The low levels of LiHeH₈¹²⁺ as an octagonal umbrella

Nucleus 1 (charge 3) is at (0,0,0); nuclei 2–9 (charge 1) are at height z = −0.6, 1.95 from the z axis, at azimuths 0°, 45°, …, 315°; nucleus 10 (charge 2) is at (0,0,0.9). They are held fixed. An electron in ℝ³, at distances r₁, …, r₁₀ from them, has H = −½Δ − 3/r₁ − 1/r₂ − … − 1/r₉ − 2/r₁₀ in atomic units. Which levels lie below −4.96125, and in what order?

Bounds are rounded outwards (lower ones down, upper ones up). Gaps come from the printed bounds.

The point group C₈v makes the sites within {2–9} equivalent. Its 7 symmetry sectors are named here by a function that belongs to each, about the centroid, (s) being the invariant one and φ the azimuth; (x,y), (xy) and (cos 3φ) are 2-fold. The second level of (s) is called 2(s). One s orbital on each of the 10 sites spans 3×(s), (x,y), (xy), (cos 3φ) and (cos 4φ), and the 30 p orbitals span 4×(s), 5×(x,y), 3×(xy), 3×(cos 3φ), 2×(cos 4φ), (sin 4φ) and (sin 8φ).

The table gives the distances Rᵢⱼ and, from their unrounded values, the potential of the other charges Zⱼ and ⟨H⟩ (rounded up) in each nucleus's own 1s orbital.
site | to 1 | to 2–9 | to 10 | Σ Zⱼ/Rᵢⱼ | 1s energy
1 | – | 2.04 (×8) | 0.9 | 6.14 | −10.6
2 | 2.04 | 1.49 (×2), 2.76 (×2), 3.60 (×2), 3.9 | 2.46 | 5.16 | −5.38
10 | 0.9 | 2.46 (×8) | – | 6.59 | −8.32

By Birman–Schwinger, the levels below −(3.15)²/2 are as many as the eigenvalues above 3.15 of Σ ZᵢPᵢₙ/n, where Zᵢ is site i's charge and Pᵢₙ projects on its shell n of Sturmians (hydrogen orbitals with exponent 3.15) in the inner product of −½Δ + 4.96125. Past shell N, replacing 1/n by 0 can only lower that count, and by 1/(N+1) only raise it. The larger count is finite once 13/(N+1) < 3.15, from N = 4 on. Interval arithmetic gives these numbers of levels in each sector, and of states in all:
N | (s) | (x,y) | (xy) | others | states | time
2 | ≥1 | ≥0 | ≥0 | ≥0 | ≥1 | 20 ms
3 | ≥1 | ≥0 | ≥0 | ≥0 | ≥1 | 20 ms
4 | 1–8 | 0–4 | 0–2 | 0–2 | 1–23 | 70 ms
6 | 3–5 | 1–2 | 0–1 | 0 | 5–11 | 0.1 s
8 | 4 | 2 | 1 | 0 | 10 | 0.3 s
So exactly 10 states, not counting spin, lie below −4.96125.

Moving the exponent from 3.15 until a count changes encloses each level E.
level | N=4 (0.3 s) | N=8 (0.7 s) | N=13 (8.4 s) | functions | last gap/(−E)
1(s) | [−13.3, −7.6] | [−11.01, −10.33] | [−10.81, −10.63] | 667 | 2%
2(s) | [−9.92, −4.94] | [−7.73, −7.11] | [−7.55, −7.42] | 667 | 2%
3(s) | [−7.36, −4.31] | [−6.49, −6.16] | [−6.399, −6.328] | 667 | 1%
4(s) | [−6.46, −3.24] | [−5.24, −5.01] | [−5.173, −5.136] | 667 | 0.7%
1(x,y) | [−7.34, −4.78] | [−6.591, −6.518] | [−6.5761, −6.5677] | 1037 | 0.1%
2(x,y) | [−6.44, −3.12] | [−5.30, −5.09] | [−5.262, −5.244] | 1037 | 0.3%
1(xy) | [−6.34, −3.54] | [−5.41, −5.28] | [−5.385, −5.372] | 1019 | 0.2%
Of 14 pairs of levels in different sectors, these columns order 3, 12 and 14. N = 13 proves 1(s) < 2(s) < 1(x,y) < 3(s) < 1(xy) < 2(x,y) < 4(s).

The first excitation, to 2(s), costs between 3.08 and 3.39.

With all lengths times 0.5, N = 13 gives 1(s) in [−16.447, −16.402], 2(s) in [−10.72, −10.70], 1(x,y) in [−10.5942, −10.5888], 3(s) in [−9.167, −9.123], 1(xy) in [−7.8714, −7.8635], 2(x,y) in [−7.1261, −7.1213] and 4(s) in [−7.080, −7.064]. So these levels have the same order at both sizes.